An electron in a layer with an electric field and a magnetic field: Temple and Lehmann bounds

In effective atomic units, H = −½ d²/dz² + z + 0.03125(z − 0.75)² acts in the 1D continuum region 0 < z < 3, with ψ = 0 on both walls. The electric force is 1, towards the left wall. A magnetic field B = 0.25 lies in the plane of the walls, and the momentum along them centres its parabola at z = 0.75. Enclose E, the lowest level.

Bounds, including intermediate ones, are rounded outwards (lower ones down, upper ones up). Gaps and percentages come from the printed numbers.

If E < ρ ≤ E₂, the second level, then (H − E)(H − ρ) ≥ 0. That gives Temple's E ≥ ⟨H⟩ − variance/(ρ − ⟨H⟩) whenever ⟨H⟩ < ρ. Since 9/512 + (61/64)z + 0.03125z² ≥ 9/512, and the second level without it is at least 2.193, E₂ ≥ 2.210. For a higher floor, a polynomial with one node whose local energy Hψ/ψ is proved to exceed 3.77 shows that E₂ does too. Rounding down, take ρ = 3.7.

Put z = 3x and write ψ = f(x). On 0 < x < 1,
  Hf = [−256f″ + (81 + 13176x + 1296x²)f]/4608.
The measure is dx, and f needs f(0) = 0 and f(1) = 0. The first three basis functions are
  f₁ = x − x²,  Hf₁ = 1/9 + (9/512)x + (1455/512)x² − (165/64)x³ − (9/32)x⁴
  f₂ = x² − x³,  Hf₂ = −1/9 + (1/3)x + (9/512)x² + (1455/512)x³ − (165/64)x⁴ − (9/32)x⁵
  f₃ = x³ − x⁴,  Hf₃ = −(1/3)x + (2/3)x² + (9/512)x³ + (1455/512)x⁴ − (165/64)x⁵ − (9/32)x⁶
i, j | ⟨fᵢ, fⱼ⟩ | ⟨fᵢ, Hfⱼ⟩ | ⟨Hfᵢ, Hfⱼ⟩
1, 1 | 1/30 | 13439/193536 | ≈0.158607597
1, 2 | 1/60 | 10633/276480 | 60916217/594542592
2, 2 | 1/105 | 311/12096 | ≈0.0844705433
1, 3 | 1/105 | 481/20160 | ≈0.0726398417
2, 3 | 1/168 | 22951/1290240 | 56749009/849346560
3, 3 | 1/252 | 31561/2365440 | ≈0.0588826174

Alone, f₁ has ⟨H⟩ = 67195/32256 ≈ 2.083 and variance 0.4186. Subtracting 0.4186/1.617 ≈ 0.259 gives E ≥ 1.824.
The 2×2 secular equation ε² − 5.95753ε + 7.71869 ≈ 0 has roots 1.9044 and 4.0532 (rounded up), so E ≤ 1.9044. Lehmann's vector, which maximizes the Temple bound, is near
  f = 2f₁ − f₂ = 2x − 3x² + x³,
  Hf = 1/3 − (229/768)x + (2901/512)x² − (4095/512)x³ + (129/64)x⁴ + (9/32)x⁵,
with ⟨H⟩ = 24133/12288 ≈ 1.964 and variance 0.1994. Subtracting 0.1994/1.736 ≈ 0.115 gives E ≥ 1.849.
The 3×3 secular equation ε³ − 13.17008ε² + 50.17634ε − 54.69770 ≈ 0 has roots 1.9044, 3.8989 and 7.3669 (rounded up), so E ≤ 1.9044. Lehmann's vector is near
  f = 3f₁ + 2f₂ − 3f₃ = 3x − x² − 5x³ + 3x⁴,
  Hf = 1/9 + (2641/1536)x + (3359/512)x² − (1077/512)x³ − (7437/512)x⁴ + (459/64)x⁵ + (27/32)x⁶,
with ⟨H⟩ ≈ 2.014 and variance 0.2218. Subtracting 0.2218/1.686 ≈ 0.132 gives E ≥ 1.882.

More polynomials close the gap, which is given relative to Δ = E₂ − E ≈ 1.88:
functions | Ritz upper | Temple with Ritz's vector | Lehmann lower | gap/Δ | seconds
1 | 2.09 | 1.82 | 1.82 | 0.14 | 0.002
2 | 1.905 | 1.782 | 1.849 | 0.030 | 0.002
3 | 1.905 | 1.781 | 1.882 | 0.012 | 0.004
4 | 1.8941 | 1.8800 | 1.8915 | 0.0014 | 0.007
6 | 1.89317 | 1.89268 | 1.89298 | 1.0e-4 | 0.008
8 | 1.89315170 | 1.89315126 | 1.89315154 | 8.5e-8 | 0.01

The lower bound that each floor gives, with three functions:
floor | ρ | Lehmann
potential's minimum | 2.21 | 1.4421
local energy | 3.77 | 1.8883
At ρ = 3.7, raising the lower bound from 1.882 to 1.89315154 closes 48% of the 3-function gap.

The lowest level of H + gz is concave in g, with slope ⟨z⟩. Local-energy bounds put it above 1.904840 at g = 0.01, above 1.881437 at g = −0.01 and below 1.893152 at g = 0. The two chords give 1.1688 ≤ ⟨z⟩ ≤ 1.1715.